Sobolev-type inequalities for a quadratic-plus-quartic potential in two dimensions

(a) A particle in two dimensions has H = −∇² + V with V = 4r⁴ + r²/4 (ħ²/2m = 1). E₀ is its lowest energy with angular momentum ℓ = 3. Bound E₀ from below by integrals over the classically allowed region.
(b) As in (a), with V = 4r⁴ + 4r².
(c) As in (a), with V = 4r⁴ + 9r².

Bounds are rounded outwards (lower ones down, upper ones up), and integrals are rounded up. Gaps and percentages come from the rounded numbers as printed.

(a) Writing ψ = r³e^(3iθ)f(r) makes f a radial function in 8 dimensions, with ∇²f = f″ + 7f′/r and weight r⁷.

On the line, a well −v binds with energy at most κ², where κ^(2p − 1) = Cₚ∫vᵖ, C₁ = 1/2, C₂ = 3/16 and C₃ = 5/36 (Keller's sharp form of Sobolev's inequality). In the variable ln r, H ≥ μ says that the well r²(μ − V) binds with κ ≤ 3. V increases, so for μ = V(R) it is enough that Cₚ∫r^(2p − 1)(μ − V)ᵖ dr over (0, R) is at most 3^(2p − 1).

With r = Rs, μ − V = a(1 − s⁴) + b(1 − s²), where a = 4R⁴ and b = R²/4. Let Iₚ = ∫r^(2p − 1)(μ − V)ᵖ over (0, R).

I₁ = R²(a/3 + b/4) = 4R⁶/3 + R⁴/16. At R = 1.25, with each term rounded up, that is at most 5.087 + 0.153 = 5.24, within the allowed 6, so E₀ ≥ 4·1.25⁴ + (1/4)·1.25² = 325/32 > 10.15.

I₂ = R⁴(a²/12 + 7ab/60 + b²/24) = 4R¹²/3 + 7R¹⁰/60 + R⁸/384. At R = 1.47, with each term rounded up, that is at most 135.8 + 5.5 + 0.1 = 141.4, within the allowed 144, so E₀ ≥ 4·1.47⁴ + (1/4)·1.47² > 19.21.

I₃ = R⁶(8a³/315 + 29a²b/560 + ab²/28 + b³/120) = 512R¹⁸/315 + 29R¹⁶/140 + R¹⁴/112 + R¹²/7680. At R = 1.465, with each term rounded up, that is at most 1571 + 94 + 2 + 1 = 1668, within the allowed 8748/5, so E₀ ≥ 4·1.465⁴ + (1/4)·1.465² > 18.96.

Upper bound. The mean energy of any trial state is at least E₀. The state f = e^(−ar²/2) has ⟨rⁿ⁺²⟩/⟨rⁿ⟩ = (n + 8)/(2a), and kinetic energy 4a. So ⟨H⟩ = 4a + 80/a² + 1/a, which has a minimum near a = 3.44, and a = 7/2 gives E₀ ≤ 14 + 320/49 + 2/7 = 1020/49 < 20.82.

A more flexible state does better. Take f = (1 + 3r²/2)φ with φ = e^(−9r²/4), so that f′/φ = −27r³/4 − 3r/2. Averaging over the normalized φ², ⟨rⁿ⁺²⟩/⟨rⁿ⟩ = (n + 8)/9, so ⟨r²⟩ = 8/9, ⟨r⁴⟩ = 80/81, ⟨r⁶⟩ = 320/243 and ⟨r⁸⟩ = 4480/2187. Then
  norm = ⟨9r⁴/4 + 3r² + 1⟩ = 20/9 + 8/3 + 1 = 53/9
  kinetic = ⟨729r⁶/16 + 81r⁴/4 + 9r²/4⟩ = 60 + 20 + 2 = 82
  potential = ⟨9r⁸ + 201r⁶/16 + 19r⁴/4 + r²/4⟩ = 4480/243 + 1340/81 + 380/81 + 2/9 = 9694/243
and E₀ ≤ (82 + 9694/243)/(53/9) = 29620/1431 < 20.70.

So 19.21 ≤ E₀ ≤ 20.70, a gap of 7.2% of the height above the bottom of the well. Numerically (uncertified) E₀ ≈ 20.683. On the same scale the lower bounds 10.15, 19.21 and 18.96 miss it by 51%, 7.1% and 8.3%, and the upper bounds 20.82 and 20.70 by 0.66% and 0.082%.

(b) With r = Rs, μ − V = a(1 − s⁴) + b(1 − s²), where a = 4R⁴ and b = 4R².

I₁ = R²(a/3 + b/4) = 4R⁶/3 + R⁴. At R = 1.19, with each term rounded up, that is at most 3.787 + 2.006 = 5.793, within the allowed 6, so E₀ ≥ 4·1.19⁴ + 4·1.19² > 13.685.

I₂ = R⁴(a²/12 + 7ab/60 + b²/24) = 4R¹²/3 + 28R¹⁰/15 + 2R⁸/3. At R = 1.4, with each term rounded up, that is at most 75.6 + 54 + 9.9 = 139.5, within the allowed 144, so E₀ ≥ 4·1.4⁴ + 4·1.4² = 14504/625 > 23.206.

I₃ = R⁶(8a³/315 + 29a²b/560 + ab²/28 + b³/120) = 512R¹⁸/315 + 116R¹⁶/35 + 16R¹⁴/7 + 8R¹²/15. At R = 1.4, with each term rounded up, that is at most 694 + 722 + 254 + 31 = 1701, within the allowed 8748/5, so E₀ ≥ 4·1.4⁴ + 4·1.4² = 14504/625 > 23.206.

Upper bound. The state f = e^(−ar²/2) has ⟨rⁿ⁺²⟩/⟨rⁿ⟩ = (n + 8)/(2a), and kinetic energy 4a. So ⟨H⟩ = 4a + 80/a² + 16/a, which has a minimum near a = 3.81, and a = 11/3 gives E₀ ≤ 44/3 + 720/121 + 48/11 = 9068/363 < 24.981.

A more flexible state does better. Take f = (1 + 5r²/3)φ with φ = e^(−5r²/2), so that f′/φ = −25r³/3 − 5r/3. Averaging over the normalized φ², ⟨rⁿ⁺²⟩/⟨rⁿ⟩ = (n + 8)/10, so ⟨r²⟩ = 4/5, ⟨r⁴⟩ = 4/5, ⟨r⁶⟩ = 24/25 and ⟨r⁸⟩ = 168/125. Then
  norm = ⟨25r⁴/9 + 10r²/3 + 1⟩ = 20/9 + 8/3 + 1 = 53/9
  kinetic = ⟨625r⁶/9 + 250r⁴/9 + 25r²/9⟩ = 200/3 + 200/9 + 20/9 = 820/9
  potential = ⟨100r⁸/9 + 220r⁶/9 + 52r⁴/3 + 4r²⟩ = 224/15 + 352/15 + 208/15 + 16/5 = 832/15
and E₀ ≤ (820/9 + 832/15)/(53/9) = 6596/265 < 24.891.

So 23.206 ≤ E₀ ≤ 24.891, a gap of 6.8% of the height above the bottom of the well. Numerically (uncertified) E₀ ≈ 24.8690. On the same scale the lower bounds 13.685, 23.206 and 23.206 miss it by 45%, 6.7% and 6.7%, and the upper bounds 24.981 and 24.891 by 0.45% and 0.088%.

(c) With r = Rs, μ − V = a(1 − s⁴) + b(1 − s²), where a = 4R⁴ and b = 9R².

I₁ = R²(a/3 + b/4) = 4R⁶/3 + 9R⁴/4. At R = 1.1, with each term rounded up, that is at most 2.363 + 3.295 = 5.658, within the allowed 6, so E₀ ≥ 4·1.1⁴ + 9·1.1² = 20933/1250 > 16.746.

I₂ = R⁴(a²/12 + 7ab/60 + b²/24) = 4R¹²/3 + 21R¹⁰/5 + 27R⁸/8. At R = 1.325, with each term rounded up, that is at most 39.1 + 70.1 + 32.1 = 141.3, within the allowed 144, so E₀ ≥ 4·1.325⁴ + 9·1.325² > 28.129.

I₃ = R⁶(8a³/315 + 29a²b/560 + ab²/28 + b³/120) = 512R¹⁸/315 + 261R¹⁶/35 + 81R¹⁴/7 + 243R¹²/40. At R = 1.325, with each term rounded up, that is at most 258 + 674 + 595 + 178 = 1705, within the allowed 8748/5, so E₀ ≥ 4·1.325⁴ + 9·1.325² > 28.129.

Upper bound. The state f = e^(−ar²/2) has ⟨rⁿ⁺²⟩/⟨rⁿ⟩ = (n + 8)/(2a), and kinetic energy 4a. So ⟨H⟩ = 4a + 80/a² + 36/a, which has a minimum near a = 4.28, and a = 13/3 gives E₀ ≤ 52/3 + 720/169 + 108/13 = 15160/507 < 29.902.

So 28.129 ≤ E₀ ≤ 29.902, a gap of 5.9% of the height above the bottom of the well. Numerically (uncertified) E₀ ≈ 29.8508. On the same scale the lower bounds 16.746, 28.129 and 28.129 miss it by 44%, 5.8% and 5.8%, and the upper by 0.17%.